Local energies for two electrons on a ring of eight sites

The bonds ⟨ij⟩ are 1–2, 1–8, 2–3, 3–4, 4–5, 5–6, 6–7, 7–8. An up and a down electron hop with amplitude −t, and have energy U on the same site and V on bonded sites. Enclose the lowest eigenvalue E₀ for
  (a) t = 2; U = −8; V = 1
  (b) t = 1; U = −4; V = 1
  (c) t = 3; U = −2; V = 2

Bounds are rounded outwards (lower ones down, upper ones up). Percentages come from the rounded numbers as printed.

(a) Let ψ depend on the particles' sites, in the order named. No off-diagonal element is positive, so by Perron–Frobenius some ground state is nonnegative and has every symmetry. Up to the site permutations (1 2 3 4 5 6 7 8) and (1 3)(4 8)(5 7), and exchanging the electrons, the amplitudes (with their weights) are ψ₁ on [1,1] (8), ψ₂ on [1,2] (16), ψ₃ on [1,3] (16), ψ₄ on [1,4] (16), ψ₅ on [1,5] (8). The weight w counts the configurations that share an amplitude. H is symmetric for the squared norm Σ wψ², and ⟨H⟩ = Σ wψ(Hψ)/Σ wψ². On the amplitudes, H acts as
  (Hψ)₁ = −8ψ₁ − 8ψ₂
  (Hψ)₂ = −4ψ₁ + ψ₂ − 4ψ₃
  (Hψ)₃ = −4ψ₂ − 4ψ₄
  (Hψ)₄ = −4ψ₃ − 4ψ₅
  (Hψ)₅ = −8ψ₄
The row sums are −16, −7, −8, −8, −8, so E₀ ≥ −16 (Gershgorin).

For any positive ψ, the lowest level is a weighted average of the entry-by-entry ratios Hψ/ψ, as the overlap of ψ with that nonnegative ground state shows. So the least ratio is a lower bound (Barta), while ⟨H⟩ is an upper bound. ψ = (2, 1, 1, 1, 1) gives Hψ = (−24, −11, −8, −8, −8), with ratios −12, −11, −8, −8, −8. The least gives E₀ ≥ −12, and ⟨H⟩ = (−384 − 176 − 128 − 128 − 64)/(32 + 16 + 16 + 16 + 8) = −10.

ψ = (15, 6, 3, 2, 2) gives Hψ = (−168, −66, −32, −20, −16), with ratios of about −11.2, −11, −10.67, −10, −8. The least gives E₀ ≥ −56/5 = −11.2, and ⟨H⟩ = (−20160 − 6336 − 1536 − 640 − 256)/(1800 + 576 + 144 + 64 + 32) = −3616/327 ≤ −11.0581.

ψ = (90, 35, 16, 8, 6) gives Hψ = (−1000, −389, −172, −88, −64), with ratios of about −11.11, −11.11, −10.75, −11, −10.67. The least gives E₀ ≥ −389/35 ≥ −11.1143, and ⟨H⟩ = (−720000 − 217840 − 44032 − 11264 − 3072)/(64800 + 19600 + 4096 + 1024 + 288) ≤ −11.0926.

Hence −11.1143 ≤ E₀ ≤ −11.0926, a gap of 0.70% of the trial energy's depth below the best unsymmetrized configuration (at −8). Numerically (uncertified) E₀ ≈ −11.0936, so the lower bound has 95% of the slack.

(b) Now
  (Hψ)₁ = −4ψ₁ − 4ψ₂
  (Hψ)₂ = −2ψ₁ + ψ₂ − 2ψ₃
  (Hψ)₃ = −2ψ₂ − 2ψ₄
  (Hψ)₄ = −2ψ₃ − 2ψ₅
  (Hψ)₅ = −4ψ₄
The row sums are −8, −3, −4, −4, −4, so E₀ ≥ −8.

ψ = (2, 1, 1, 1, 1) gives Hψ = (−12, −5, −4, −4, −4), with ratios −6, −5, −4, −4, −4. The least gives E₀ ≥ −6, and ⟨H⟩ = (−192 − 80 − 64 − 64 − 32)/(32 + 16 + 16 + 16 + 8) = −54/11 ≤ −4.9090.

ψ = (16, 6, 3, 2, 2) gives Hψ = (−88, −32, −16, −10, −8), with ratios of about −5.5, −5.33, −5.33, −5, −4. The least gives E₀ ≥ −11/2 = −5.5, and ⟨H⟩ = (−11264 − 3072 − 768 − 320 − 128)/(2048 + 576 + 144 + 64 + 32) = −972/179 ≤ −5.4301.

ψ = (66, 24, 11, 6, 5) gives Hψ = (−360, −130, −60, −32, −24), with ratios of about −5.45, −5.42, −5.45, −5.33, −4.8. The least gives E₀ ≥ −60/11 ≥ −5.4546, and ⟨H⟩ = (−190080 − 49920 − 10560 − 3072 − 960)/(34848 + 9216 + 1936 + 576 + 200) ≤ −5.4427.

Hence −5.4546 ≤ E₀ ≤ −5.4427, a gap of 0.82% of the trial energy's depth below the best unsymmetrized configuration (at −4). Numerically E₀ ≈ −5.4435, so the lower bound has 93% of the slack.

(c) Now
  (Hψ)₁ = −2ψ₁ − 12ψ₂
  (Hψ)₂ = −6ψ₁ + 2ψ₂ − 6ψ₃
  (Hψ)₃ = −6ψ₂ − 6ψ₄
  (Hψ)₄ = −6ψ₃ − 6ψ₅
  (Hψ)₅ = −12ψ₄
The row sums are −14, −10, −12, −12, −12, so E₀ ≥ −14.

ψ = (4, 3, 3, 3, 3) gives Hψ = (−44, −36, −36, −36, −36), with ratios −11, −12, −12, −12, −12. The least gives E₀ ≥ −12, and ⟨H⟩ = (−1408 − 1728 − 1728 − 1728 − 864)/(128 + 144 + 144 + 144 + 72) = −932/79 ≤ −11.7974.

ψ = (72, 59, 64, 67, 68) gives Hψ = (−852, −698, −756, −792, −804), with ratios of about −11.83, −11.83, −11.81, −11.82, −11.82. The least gives E₀ ≥ −71/6 ≥ −11.8334, and ⟨H⟩ = (−490752 − 658912 − 774144 − 849024 − 437376)/(41472 + 55696 + 65536 + 71824 + 36992) ≤ −11.8230.

Hence −11.8334 ≤ E₀ ≤ −11.8230, a gap of 0.11% of the trial energy's depth below the best unsymmetrized configuration (at −2). Numerically E₀ ≈ −11.8231, so the lower bound has over 99% of the slack.